A stack of five layers of electrons and holes

Fermions with the Coulomb interaction fill parallel planes, each with density 1/(πr_s²) and a neutralizing background in that plane, with no tunnelling. In Hartree units, we bound the ground-state energy per particle, ε, for d = 5, 15 and 20.

Layer | Height z | Charge | r_s | Flavours | Principal masses
1 | 0 | −1 | 6 | 2 | 1, 9
2 | d | −1 | 15 | 2 | 1, 2
3 | 2d | 1 | 10 | 1 | 1, 9
4 | 3d | −1 | 10 | 1 | 1
5 | 4d | 1 | 15 | 2 | 1, 5

Bounds on ε are rounded outwards (lower ones down, upper ones up). Gaps and the trial's gain come from the printed numbers.

A layer with ν flavours has kinetic energy at least t = 1/(ν m r_s²), and its Fermi sea has the exchange energy −8/(3π√ν r_s), with m the masses' geometric mean and exchange reduced by the ellipse. From above, each layer is independently a sea, a polarized sea or a crystal (a polarized determinant of Gaussians on a triangular lattice). Let x be its share of the particles.

Layer | Share x | t | Exchange | Best state | Kinetic | Potential
1 | 25/51 | 0.00463 | −0.0930 | crystal | 0.0267 | −0.1624
2 | 4/51 | 0.00157 | −0.0397 | crystal | 0.00789 | −0.0675
3 | 9/51 | 0.00333 | −0.0789 | crystal | 0.0111 | −0.0994
4 | 9/51 | 0.01000 | −0.0849 | crystal | 0.0173 | −0.0974
5 | 4/51 | 0.000994 | −0.0385 | crystal | 0.00631 | −0.0675
So Σxt = 0.00482 and ε ≤ −0.105.

From below (Onsager, Lieb–Narnhofer), smear each charge of layer i, and its background, over a ball of radius Rᵢ, and let zᵢⱼ be the layers' distances. By Newton's theorem that can only lower repulsion, and leaves attraction alone if Rᵢ + Rⱼ ≤ zᵢⱼ. The smeared energy is positive, once the self-energies 3x/(5R) are added. A sheet's potential is −2πn|z|, so unsmearing the backgrounds costs xᵢ⟨|zᵢⱼ + h − h′| − zᵢⱼ⟩/r_s,j² for each ordered pair of layers, h and h′ being heights in their balls. Within a layer that's 18xR/(35r_s²). For hollow shells 3/5 and 18/35 become 1/2 and 2/3.

d = 5 | 1 | 2 | 3 | 4 | 5
R | 6.3 | 2.5 | 2.5 | 2.5 | 2.5
R/r_s | 1.1 | 0.17 | 0.25 | 0.25 | 0.17
self-energy | 0.04669 | 0.01882 | 0.04235 | 0.04235 | 0.01882
own background | 0.04412 | 0.00045 | 0.00227 | 0.00227 | 0.00045
Opposite charges about touch for 2–3 (2.5 + 2.5 ≤ 5), 3–4 (2.5 + 2.5 ≤ 5) and 4–5 (2.5 + 2.5 ≤ 5). The overlap 1–2 (6.3 + 2.5 > 5) costs 0.00035. So ε ≥ 0.00482 − 0.16903 − 0.04956 − 0.00035, which certifies −0.215.

d = 15 | 1 | 2 | 3 | 4 | 5
R | 6.5 | 7.5 | 7.5 | 7.5 | 7.5
R/r_s | 1.1 | 0.50 | 0.75 | 0.75 | 0.50
self-energy | 0.04525 | 0.00627 | 0.01412 | 0.01412 | 0.00627
own background | 0.04552 | 0.00134 | 0.00681 | 0.00681 | 0.00134
Opposite charges about touch for 2–3 (7.5 + 7.5 ≤ 15), 3–4 (7.5 + 7.5 ≤ 15) and 4–5 (7.5 + 7.5 ≤ 15). No two layers' balls overlap. So ε ≥ 0.00482 − 0.08603 − 0.06182, which certifies −0.144.

d = 20 | 1 | 2 | 3 | 4 | 5
R | 6.5 | 10.4 | 9.6 | 9.6 | 10.4
R/r_s | 1.1 | 0.69 | 0.96 | 0.96 | 0.69
self-energy | 0.04525 | 0.00452 | 0.01103 | 0.01103 | 0.00452
own background | 0.04552 | 0.00186 | 0.00871 | 0.00871 | 0.00186
Opposite charges about touch for 2–3 (10.4 + 9.6 ≤ 20) and 4–5 (9.6 + 10.4 ≤ 20). No two layers' balls overlap. So ε ≥ 0.00482 − 0.07635 − 0.06666, which certifies −0.139.

ε ≥ | d = 5 | d = 15 | d = 20
equal shells | −0.225 (R = 2.5) | −0.150 (R = 6.5) | −0.150 (R = 6.5)
unequal shells | −0.200 | −0.145 | −0.143
unequal balls | −0.215 | −0.144 | −0.139
best gap/0.110, the trial's gain over Σxt | 86% | 35% | 31%